Onsager's bound for 24 ions in a round harmonic trap

24 classical point ions move in three dimensions: 10 of kind A (charge q = 1, stiffness s = 1), 4 of kind B (charge q = 1, stiffness s = 4) and 10 of kind C (charge q = 2, stiffness s = 6). A pair at distance r has the energy qq′/r, and the trap gives each particle qsρ²/2, where ρ is its distance from the centre. Enclose the lowest energy E₀.

Bounds are rounded outwards (lower ones down, upper ones up). Percentage gaps come from the printed bounds.

Onsager's idea is to smear each charge over a ball of radius a. By Newton's theorem that can only lower the repulsions, and it adds the self-energy 3q²/(5a). The result is a charged fluid, whose energy is convex in its density, so it can't lie below the fluid's equilibrium.

The fluid. A layer that encloses the charge y balances at ρ³ = y/s, and adds (3/2)(sy²)^(1/3) per unit charge, whose integral is 0.9(sy⁵)^(1/3). Stiffer kinds lie inside, with empty gaps between them.
kind | y | ρ | energy
C | 0 to 20 | 0 to 1.494 | 240.996
B | 20 to 24 | 1.71 to 1.817 | 74.757
A | 24 to 34 | 2.884 to 3.24 | 141.430
The total is 457.183.

Smearing also raises a particle's trap energy by (3/10)qsa². The two costs are least at a³ = q/s, when the ball has the fluid's density, and then total 0.9q²/a. The table uses the unrounded a.
kind | a | cost each | cost in all
A | 1 | 0.9 | 9.000
B | 0.63 | 1.42866 | 5.715
C | 0.6934 | 5.1921 | 51.921
Subtracting 66.636 gives E₀ ≥ 390.54.

The best of 300 numerical descents gives 390.54 ≤ E₀ ≤ 397.10. Its particles lie at these ρ:
kind | fluid | crystal | 2a | median distance to the nearest particle of any kind
A | 2.88–3.24 | 10 at 2.98–3.01 | 2.00 | 2.10
B | 1.71–1.82 | 4 at 1.63–1.65 | 1.26 | 1.20
C | 0.00–1.49 | 10 at 0.98–1.10 | 1.39 | 1.13

Overlapping balls account for 2.6% of the gap (uncertified, from unrounded values): 13 BC pairs within 1.32, the closest at 1.15 (0.1%) and 20 CC pairs within 1.39, the closest at 1.09 (2.5%). The rest is the smeared crystal's energy above the fluid's. Relative to the correlation energy, 60.08, by which the crystal undercuts the 457.183 of the fluid, the gap is 11%. Other shapes, each at its best size, do no better:
smearing | lower bound | gap
hollow spheres | 387.22 | 16%
Gaussian clouds | 388.28 | 15%
balls of one radius, 0.718 | 389.47 | 13%

By the virial theorem the trap holds a third of E₀, so in any ground state its energy is between 130.18 and 132.37.